Ground state of 4 logarithmic charges on the interval (−1, 2) beside 3 fixed charges

4 classical unit charges move on the interval (−1, 2), with the pair energy −ln|x − x′|. Each also has the energy U(x) = −(1/2) ln|x + 1| − 2 ln|x| − (1/2) ln|x − 2|, from a charge 1/2 fixed at −1, a charge 2 fixed at 0 and a charge 1/2 fixed at 2. Find the lowest energy E₀, and how many charges lie on each side of 0.

Bounds, including the cost of any other n, are rounded outwards (lower ones down, upper ones up). Gaps come from the printed bounds.

With the order fixed, and the number n of charges left of 0, every term is convex, so the energy lies above its tangent plane and a stationary point is that sector's minimum. Following Stieltjes, let y = Π(x − x_i). The force on x_i from the other mobile charges is y″/(2y′), and must equal U′ = −(1/2)/(x + 1) − 2/x − (1/2)/(x − 2). So (x³ − x² − 2x)y″ + (6x² − 5x − 8)y′ vanishes at all 4 zeros of y, and is a multiple of y. The leading power fixes the factor as 36x + λ, with λ still free.

Moving 36xy to the left leaves a tridiagonal eigenvalue problem for λ:
1 ↦ −36x
x ↦ −30x² − 5x − 8
x² ↦ −22x³ − 12x² − 20x
x³ ↦ −12x⁴ − 21x³ − 36x²
x⁴ ↦ −32x⁴ − 56x³
The leading minors of λ minus this matrix, by the three-term recursion, are
λ
λ² + 5λ − 288
λ³ + 17λ² − 828λ − 3456
λ⁴ + 38λ³ − 1263λ² − 24804λ + 155520
λ⁵ + 70λ⁴ − 719λ³ − 76644λ² − 81792λ + 7299072

The last has 5 real roots. Each gives a y with a different n, as isolating its zeros in interval arithmetic shows, so every sector is covered. Σx and E use the unrounded zeros.
λ | Σx | zeros | n | E, at least
−62.824 | −2.569 | −0.959, −0.796, −0.545, −0.269 | 4 | 11.7662
−35.201 | −0.267 | −0.945, −0.725, −0.397, 1.8 | 3 | 3.0957
−11.708 | 1.691 | −0.921, −0.604, 1.344, 1.872 | 2 | −1.3000
9.247 | 3.437 | −0.869, 0.894, 1.51, 1.902 | 1 | −2.000183
30.486 | 5.207 | 0.565, 1.115, 1.606, 1.921 | 0 | 1.0082
Each sector attains its E, so −2.000183 ≤ E₀ ≤ −2.000182, with n = 1. Any other n costs at least 0.70 more. For n = 1, y ≈ x⁴ − 3.437x³ + 2.180x² + 2.581x − 2.233.

Cluster bounds, for comparison. Averaging over all subsets of m charges, E is 12/(m(m − 1)) times the mean energy of a subset in the weaker field tU, with t = (m − 1)/3. The same equation gives a subset's minimum. The last column is the gap per pair, relative to the unit coupling.
m | t | best positions | minimum | factor | lower bound | gap
2 | 1/3 | −0.862, 1.794 | −1.02056 | 6 | −6.124 | 69%
3 | 2/3 | −0.867, 1.159, 1.872 | −1.76173 | 2 | −3.524 | 25%